Gap of the AKLT model on a decorated square lattice

Put a spin 2 on each vertex of degree 4 of the square lattice (the hubs), and 4 spins 1 along each edge. H sums, over neighbouring pairs, the projector on their highest total spin. Its unique ground state Ω has one spin-½ singlet on each bond. Bound the gap Δ on all large tori.

All bounds and ranges are rounded outwards (lower limits down, upper ones up). The percentage width comes from the printed bounds.

A star is a hub with ℓ sites on each leg. Its zero-energy states are labelled by a free spin ½ at the end of each leg. Their Gram matrix is the hub's symmetrizer, with each site multiplying its leg's σᶻ by −1/3 and σˣ, σʸ by −1/3. Normalized to mean 1, it has the eigenvalues
ℓ = 1: 64/81 (×2), 224/243 (×9), 496/405 (×5)
ℓ = 2: 6400/6561 (×2), 0.9917 (×9), 1.025 (×5)

Neighbouring stars share 2ℓ − 4 sites. Let δ be the cosine of the least nonzero angle between their zero-energy spaces, which such Gram matrices determine. The projectors P on the stars' excited states obey {P,P′} ≥ −δ(P + P′), and other pairs commute. So ΣP has a gap of at least 1 − 4δ:
ℓ | shared sites b | (1/3)ᵇ, for comparison | δ ≤ | 1 − 4δ ≥ | seconds, including any work on the star's gap below
3 | 2 | 0.111 | 0.113 | 0.548 | 0.2
4 | 4 | 0.0123 | 0.0125 | 0.95 | 0.2

The star with ℓ = 1 can be diagonalized. Its lowest sectors:
Sᶻ | states | zero modes | next level ≥
0 | 71 | 6 | 0.1706
1 | 65 | 4 | 0.1706
2 | 50 | 1 | 0.1706
3 | 31 | 0 | 0.1706
4 | 15 | 0 | 0.7767
Longer legs are glued on one at a time, each sharing one site with the star. Parts with gaps e and e′, whose zero-energy spaces meet at cosine d, have a joint gap of at least [e + e′ − √((e − e′)² + 4ee′d²)]/2. A star's terms add up to at least eP, and no bond lies in more than two stars, so H ≥ (e/2)ΣP.
For ℓ = 3, a leg has e′ ≥ 0.4999. The steps have d ≤ 0.475, 0.455, 0.43, 0.389 and leave e ≥ 0.119, 0.089, 0.0698, 0.0578. So Δ ≥ 0.0578 × 0.548/2 ≥ 0.0158.
For ℓ = 4, a leg has e′ ≥ 0.4489. The steps have d ≤ 0.461, 0.434, 0.387, 0.345 and leave e ≥ 0.12, 0.0916, 0.0751, 0.0646. So Δ ≥ 0.0646 × 0.95/2 ≥ 0.0306.

Upper bound. Act on Ω with Σ(−1)ⁱuᵢOᵢ over the spins 1 of one edge, which by symmetry gives a state orthogonal to it. On that edge and its two hubs, Ω is an unknown mixture within 16 zero-energy states, so the trial energy lies between the extreme eigenvalues of a problem of that size:
O | u | trial energy
Sᶻ | 1, 1, 1, 1 | 0.365 to 0.466
Sᶻ | 5, 3, 3, 5 | 0.346 to 0.473
S⁺ | 1, 1, 1, 1 | 0.378 to 0.466
S⁺ | 5, 3, 3, 5 | 0.367 to 0.473

So the model is gapped, with 0.0306 ≤ Δ ≤ 0.466, a width of 93% of the upper bound.